Lower bounds from smaller clusters, for a biexciton on an ionized donor with hole mass 50 and electron mass 1 in a plane

Five point charges move in a continuous plane, with H = Σ pᵢ²/2mᵢ + Σᵢ<ⱼ qᵢqⱼ/rᵢⱼ and ħ = 1. Particles 1 to 5 have charges +1, +1, +1, −1, −1 and masses ∞, 50, 50, 1, 1. E is the bottom of the spectrum, with identical particles symmetric in space. Labels such as 14 name groups of particles. Bound E by splitting H.

Bounds are rounded outwards (lower ones down, upper ones up). Gaps, and percentages of them, come from the printed numbers.

If H is split into pieces, E is at least the sum of their ground energies. An attraction −g/r with kinetic energy νk²/2, where the momentum k is conjugate to the separation, has the ground energy −2g²/ν. An isolated pair has ν = 1/mᵢ + 1/mⱼ:
attracting pairs | g | ν | energy alone
14, 15 | 1 | 1 | −2
24, 25, 34, 35 | 1 | 1.02 | −1.961

Drop the repulsions (12, 13, 23, 45) and divide each particle's kinetic energy equally among its attractions. Rounded down, the pairs get ν₁₄ = ν₁₅ = 1/3; ν₂₄ = ν₂₅ = ν₃₄ = ν₃₅ = 0.3433, so E ≥ −2[2 × 1/(1/3) + 4 × 1/0.3433] ≥ −35.304. Tuning the shares was found to gain under 1%.

Any combination Σcₙpₙ with cⱼ − cᵢ = 1 (and c₁ = 0) is conjugate to the separation of i and j. A semidefinite program picks
k₁₄ = 0.085p₂ + 0.085p₃ + p₄ + 0.053p₅, ν₁₄ = 0.39
k₁₅ = 0.085p₂ + 0.085p₃ + 0.053p₄ + p₅, ν₁₅ = 0.39
k₂₄ = −0.131p₂ + 0.027p₃ + 0.869p₄ − 0.03p₅, ν₂₄ = 0.4
k₂₅ = −0.131p₂ + 0.027p₃ − 0.03p₄ + 0.869p₅, ν₂₅ = 0.4
k₃₄ = 0.027p₂ − 0.131p₃ + 0.869p₄ − 0.03p₅, ν₃₄ = 0.4
k₃₅ = 0.027p₂ − 0.131p₃ − 0.03p₄ + 0.869p₅, ν₃₅ = 0.4
To three decimals, Σνk² is 0.02p₂² + 0.02p₃² + 0.996p₄² + 0.996p₅² − 0.001p₄·p₅, and twice the kinetic energy is 0.02p₂² + 0.02p₃² + p₄² + p₅². Unrounded, the latter minus the former is positive semidefinite. So E ≥ −2[2 × 1/0.39 + 4 × 1/0.4] ≥ −30.257.

A triple can also keep part of a repulsion. Each takes a positive part of the kinetic form, which fixes its three ν (rounded here, with their shares of the isolated values; the rest of each is spent in triples that lack that pair). Its energy is at least inf (hφ)/φ for its Hamiltonian h and any φ > 0 (Barta). Here log φ is a polynomial of 255 terms in compactified distances, and Bernstein expansions verify the infimum. With optimized shares:
145: potential −0.26/r₁₄ − 0.26/r₁₅ + 0.31/r₄₅, with ν₁₄ = 0.1250 (13%), ν₁₅ = 0.1250 (13%), ν₄₅ = 0.1960 (9.8%). Its pair 14 alone would have −1.082, and the triple is above −1.1112.
245 (and likewise 345): potential −0.27/r₂₄ − 0.27/r₂₅ + 0.345/r₄₅, with ν₂₄ = 0.1341 (13%), ν₂₅ = 0.1341 (13%), ν₄₅ = 0.0721 (3.6%). Its pair 24 alone would have −1.087, and the triple is above −1.1031.
124 (and likewise 125, 134, 135): potential −0.37/r₁₄ − 0.38/r₂₄ + 0.5/r₁₂, with ν₁₄ = 0.2563 (26%), ν₂₄ = 0.2663 (26%), ν₁₂ = 0.0001 (0.50%). Its pair 24 alone would have −1.084, and the triple is above −1.2255.
234 (and likewise 235): potential −0.35/r₂₄ − 0.35/r₃₄ + 0.5/r₂₃, with ν₂₄ = 0.2358 (23%), ν₃₄ = 0.2358 (23%), ν₂₃ = 0.0004 (1.0%). Its pair 24 alone would have −1.039, and the triple is above −1.1020.
So E ≥ −1.1112 − 2 × 1.1031 − 4 × 1.2255 − 2 × 1.1020 ≥ −10.424.

From above, 300 correlated Gaussians give E ≤ −6.030, in ball arithmetic. Relative to that energy:
pieces | E ≥ | gap | seconds
pairs, equal shares | −35.304 | 485% | –
pairs, mixed momenta | −30.257 | 402% | 0.02
triples | −10.424 | 73% | 100
Thus −10.424 ≤ E ≤ −6.030, from the row for triples. Triples close 82% of the gap that pairs leave.

The rest is uncertified. The triples' own trial energies add up to −10.258, so up to about 3.8% of their gap comes from bounding them, and the rest from the splitting. With the repulsions dropped, the best triples would give about −28.2. In the Gaussian state the repulsion is 4.20 (12, 13), 1.92 (23) and 2.34 (45), or 35% of the pairs' gap of 24.227. Each triple's mean in that state exceeds its bound. The last column is the loss, relative to |E|, of the best splitting without that triple and its copies.
triple | mean | excess, over all copies | loss without it
145 | −0.4866 | 0.6246 | 5.6%
245 (×2) | −0.3808 | 1.4446 | 11%
124 (×4) | −0.8268 | 1.5948 | 104%
234 (×2) | −0.7377 | 0.7286 | 38%

The relaxations' optimal ⟨1/r⟩, beside the Gaussian state's:
pairs | coupling | pairs' optimum | triples' optimum | Gaussians
12, 13 | +1 | dropped | 1.9 | 2.10
14, 15 | −1 | 10.3 | 4.5 | 3.57
23 | +1 | dropped | 1.8 | 1.92
24, 25, 34, 35 | −1 | 10.0 | 4.4 | 3.35
45 | +1 | dropped | 0.56 | 2.34